Quantum bond vibrations in a C₁₉H₁₅ skeleton with one five-membered ring and two six-membered rings

In a Su–Schrieffer–Heeger model without Coulomb terms, 19 π electrons in all, each of spin ½, move on 19 carbon atoms, bonded along 1–2–3–4–5–6–7–8–9–10–11–6, 5–14–13–12–7, 12–15–16–17–18–19–15. The one-electron matrix h has −t on each of the 21 bonds, and each t is the coordinate of its own untruncated oscillator, with the potential (t − 1)²/κ and the quantum ω. In units of an unstrained bond's hopping, κ = 1 and ω = 0.1. Enclose the ground energy E, counted from the free oscillators' zero-point energy.

Bounds are rounded outwards (lower ones down, upper ones up), and both terms of a bond's energy are rounded so as to lower it. The tables' gaps come from the printed numbers.

At t = 1, det(x + h) = (x − 1)(x + 1)(x² + x − 1)(x¹⁵ − x¹⁴ − 18x¹³ + 17x¹² + 127x¹¹ − 112x¹⁰ − 450x⁹ + 366x⁸ + 847x⁷ − 625x⁶ − 817x⁵ + 534x⁴ + 350x³ − 194x² − 46x + 18). The occupied Hückel levels are −2.456, −2.099, −1.805, −1.575, −1.382, −1.000, −0.887, −0.687, −0.618, −0.267, the last singly, which before rounding give −25.287. A Lewis structure that doubles 2–3, 4–5, 6–11, 7–8, 9–10, 12–15, 13–14, 16–17, 18–19, at t = 2, gives E ≤ −9·3 = −27.

At any geometry the electrons' energy is at least −tr|X|, with X = h − μ, and tr|X| ≤ tr(A + XA⁻¹X)/2 for every matrix A > 0. That is quadratic in the t's, so H lies above a set of softened harmonic oscillators. For μ = 0 and a diagonal A, each atom adds −A/2. A bond gains −ct², with c the mean of 1/A on its two atoms, and its ground energy is −c/(1 − κc) + (ω/2)(√(1 − κc) − 1).
A = 2.5, as in McClelland's bound, gives E ≥ −19·1.25 − 21(0.6667 + 0.0113) = −37.988. Better, take A = 1.9 on the one atom with one bond, 2.4 on the 13 atoms with two bonds and 2.8 on the five atoms with three bonds:
one bond of type 1–2: c = 215/456, 1 − κc = 241/456, energy −0.8922 − 0.0137
nine bonds of type 2–2: c = 5/12, 1 − κc = 7/12, energy −0.7143 − 0.0119
seven bonds of type 2–3: c = 65/168, 1 − κc = 103/168, energy −0.6311 − 0.0109
four bonds of type 3–3: c = 5/14, 1 − κc = 9/14, energy −0.5556 − 0.01
So E ≥ −(1·1.9 + 13·2.4 + 5·2.8)/2 − 1·0.9059 − 9·0.7262 − 7·0.642 − 4·0.5656 = −37.7481.

From above, relaxing the bonds to t = 1 + κp, with p the bond order, moves the levels to −3.82, −3.32, −2.94, −2.59, −2.20, −1.62, −1.52, −1.20, −1.17, −0.39, at an elastic cost of 7.972. From the unrounded levels, that determinant gives E ≤ −33.169, and mixing in states with one phonon and one electron–hole pair gives E ≤ −33.259 (30 ms). The tables give upper minus lower bound relative to the upper bound's gain over Hückel, here 7.972. The choice A = |X|, with μ at the Fermi level, makes the inequality exact at one geometry, but here μ lies on the half-filled level, so |X| is singular. The first two rows are worked above, and the last bound is a separate certificate with a full matrix A.
A | E ≥ | gap
a number | −37.988 | 59%
by number of bonds | −37.7481 | 56%
optimized (80 ms) | −33.832 | 7.2%

The optimized A leaves frequencies of 0.15 to 0.79 times ω. Against the determinant it loses 0.663, 34% of that in the potential's minimum and 66% in zero-point energy, while the phonon admixture gains 0.090. Uncertified:
bonds | relaxed t | mean t in the lower bound
1–2 | 1.91 | 1.90
2–3 | 1.40 | 1.39
3–4 | 1.81 | 1.81
4–5 | 1.46 | 1.44
5–6 | 1.47 | 1.47
5–14 | 1.58 | 1.60
6–7 | 1.56 | 1.55
6–11 | 1.57 | 1.56
7–8 | 1.58 | 1.57
7–12 | 1.44 | 1.45
8–9 | 1.71 | 1.71
9–10 | 1.60 | 1.59
10–11 | 1.72 | 1.72
12–13 | 1.55 | 1.58
12–15 | 1.55 | 1.49
13–14 | 1.71 | 1.68
15–16, 15–19 | 1.47 | 1.50
16–17, 18–19 | 1.79 | 1.73
17–18 | 1.46 | 1.50

one change | range of relaxed t | E ≥, optimized A | E ≤ | gap
ω = 0.03 | as above | −33.516 | −33.198 | 4.0%
ω = 0.3 | as above | −34.630 | −33.410 | 15%
ω = 0.5 | as above | −35.340 | −33.536 | 22%
ω = 1 | as above | −36.943 | −33.785 | 37%
κ = 0.1 | 1.05 to 1.08 | −26.190 | −26.081 | 14%
κ = 0.2 | 1.09 to 1.17 | −27.050 | −26.876 | 11%
κ = 0.3 | 1.14 to 1.26 | −27.902 | −27.671 | 9.7%
κ = 1.2 | 1.45 to 2.11 | −35.536 | −34.867 | 7.0%
κ = 1.5 | 1.51 to 2.40 | −38.109 | −37.290 | 6.8%